Bounds without integrals for a well between two plateaus

(a) A particle on the line has H = −d²/dx² + V with V = 12 tanh⁴x − (1/4) tanh x (ħ²/2m = 1). E₀ is its lowest energy. Enclose E₀ between the extremes of local energies.
(b) As in (a), with V = 20 tanh⁴x − (1/4) tanh x.
(c) As in (a), with V = 60 tanh⁴x − (1/4) tanh x.

Bounds are rounded outwards (lower ones down, upper ones up). Gaps and percentages come from the rounded numbers as printed.

(a) Put t = tanh x ∈ (−1, 1), so that t′ = 1 − t² and V = 12t⁴ − t/4, which tends to 49/4 on the left and 47/4 on the right.

The positive function φ = exp(−∫W dx) has the local energy U = Hφ/φ = V + W′ − W². Barta's inequality gives E₀ ≥ inf U. If φ has finite energy, its energy is an average of U, so E₀ ≤ sup U too.

With W = bt³ + at, U = −b²t⁶ + (−2ab − 3b + 12)t⁴ + (−a² − a + 3b)t² − t/4 + a, and inf U is largest near a = 1.72 and b = 1.46. For W = 11t³/8 + 7t/4,
  W′ = −33t⁴/8 + 19t²/8 + 7/4 and W² = 121t⁶/64 + 77t⁴/16 + 49t²/16
  U = −121t⁶/64 + 49t⁴/16 − 11t²/16 − t/4 + 7/4
  U − 19/12 = (t − 1/2)²[(t + 1/2)²[(121/64)(t + 1)(1 − t) + 29/128] + 7407/199168] + (180075/398336)(t − 173/735)² ≥ 0
so E₀ ≥ 19/12 > 1.583.

The same form can make sup U small instead. For W = 3t³/2 + 37t/20,
  W′ = −9t⁴/2 + 53t²/20 + 37/20 and W² = 9t⁶/4 + 111t⁴/20 + 1369t²/400
  U = −9t⁶/4 + 39t⁴/20 − 309t²/400 − t/4 + 37/20
  15/8 − U = 9t⁶/4 − 39t⁴/20 + 309t²/400 + t/4 + 1/40 = (t + 1/5)²[(9/4)(t² − t/5 − 9/20)² + (51/200)(t + 101/170)² + 7389/680000] + (137/50000 − 23t/25000) ≥ 0
so E₀ ≤ 15/8 = 1.875. Here W runs from −67/20 to 67/20, so φ decays at both ends.

So 1.583 ≤ E₀ ≤ 1.875, a gap of 16% of the zero-point energy (1.80). Numerically (uncertified) E₀ ≈ 1.7682. On the same scale the lower bound misses it by 10%, and the upper by 5.9%.

(b) Put t = tanh x ∈ (−1, 1), so that t′ = 1 − t² and V = 20t⁴ − t/4, which tends to 81/4 on the left and 79/4 on the right.

With W = bt³ + at, U = −b²t⁶ + (−2ab − 3b + 20)t⁴ + (−a² − a + 3b)t² − t/4 + a, and inf U is largest near a = 2.17 and b = 2.04. For W = 2t³ + 13t/6,
  W′ = −6t⁴ + 23t²/6 + 13/6 and W² = 4t⁶ + 26t⁴/3 + 169t²/36
  U = −4t⁶ + 16t⁴/3 − 31t²/36 − t/4 + 13/6
  U − 523/256 = −4t⁶ + 16t⁴/3 − 31t²/36 − t/4 + 95/768 = (t − 3/8)²[(t + 3/8)²[4(t + 1)(1 − t) + 5/24] + 907/4608] + (629/3072)(t − 1/4)² ≥ 0
so E₀ ≥ 523/256 > 2.042.

The same form can make sup U small instead. For W = 11t³/5 + 57t/25,
  W′ = −33t⁴/5 + 108t²/25 + 57/25 and W² = 121t⁶/25 + 1254t⁴/125 + 3249t²/625
  U = −121t⁶/25 + 421t⁴/125 − 549t²/625 − t/4 + 57/25
  117/50 − U = (25/96)(t + 12/25)² + (121/25)t²(t² − 7/20)² + t⁴/50 + 301t²/12000 ≥ 0
so E₀ ≤ 117/50 = 2.34. Here W runs from −112/25 to 112/25, so φ decays at both ends.

So 2.042 ≤ E₀ ≤ 2.340, a gap of 13% of the zero-point energy (2.24). Numerically (uncertified) E₀ ≈ 2.2111. On the same scale the lower bound misses it by 7.5%, and the upper by 5.8%.

(c) Put t = tanh x ∈ (−1, 1), so that t′ = 1 − t² and V = 60t⁴ − t/4, which tends to 241/4 on the left and 239/4 on the right.

With W = at, U = 60t⁴ − (a² + a)t² − t/4 + a, and inf U is largest near a = 3.41. For W = 3t,
  W′ = 3 − 3t² and W² = 9t²
  U = 60t⁴ − 12t² − t/4 + 3
  U − 13/6 = 60t⁴ − 12t² − t/4 + 5/6 = (t − 1/3)²[60(t + 1/3)² + 1/3] + t² + (1/18 − t/36) ≥ 0
so E₀ ≥ 13/6 > 2.16.

With W = bt³ + at, U = −b²t⁶ + (−2ab − 3b + 60)t⁴ + (−a² − a + 3b)t² − t/4 + a, and inf U is largest near a = 3.42 and b = 4.09. For W = 4t³ + 17t/5,
  W′ = −12t⁴ + 43t²/5 + 17/5 and W² = 16t⁶ + 136t⁴/5 + 289t²/25
  U = −16t⁶ + 104t⁴/5 − 74t²/25 − t/4 + 17/5
  U − 16/5 = −16t⁶ + 104t⁴/5 − 74t²/25 − t/4 + 1/5 = (t − 3/10)²[(t + 3/10)²[16(t + 1)(1 − t) + 48/25] + 247/625] + (241/12500 − 161t/12500) ≥ 0
so E₀ ≥ 16/5 = 3.2.

The same form can make sup U small instead. For W = 24t³/5 + 89t/25,
  W′ = −72t⁴/5 + 271t²/25 + 89/25 and W² = 576t⁶/25 + 4272t⁴/125 + 7921t²/625
  U = −576t⁶/25 + 1428t⁴/125 − 1146t²/625 − t/4 + 89/25
  18/5 − U = (25/64)(t + 8/25)² + (576/25)t²(t² − 1/4)² + 12t⁴/125 + 119t²/40000 ≥ 0
so E₀ ≤ 18/5 = 3.6. Here W runs from −209/25 to 209/25, so φ decays at both ends.

So 3.20 ≤ E₀ ≤ 3.60, a gap of 11% of the zero-point energy (3.49). Numerically (uncertified) E₀ ≈ 3.471. On the same scale the lower bounds 2.16 and 3.20 miss it by 38% and 7.8%, and the upper by 3.7%.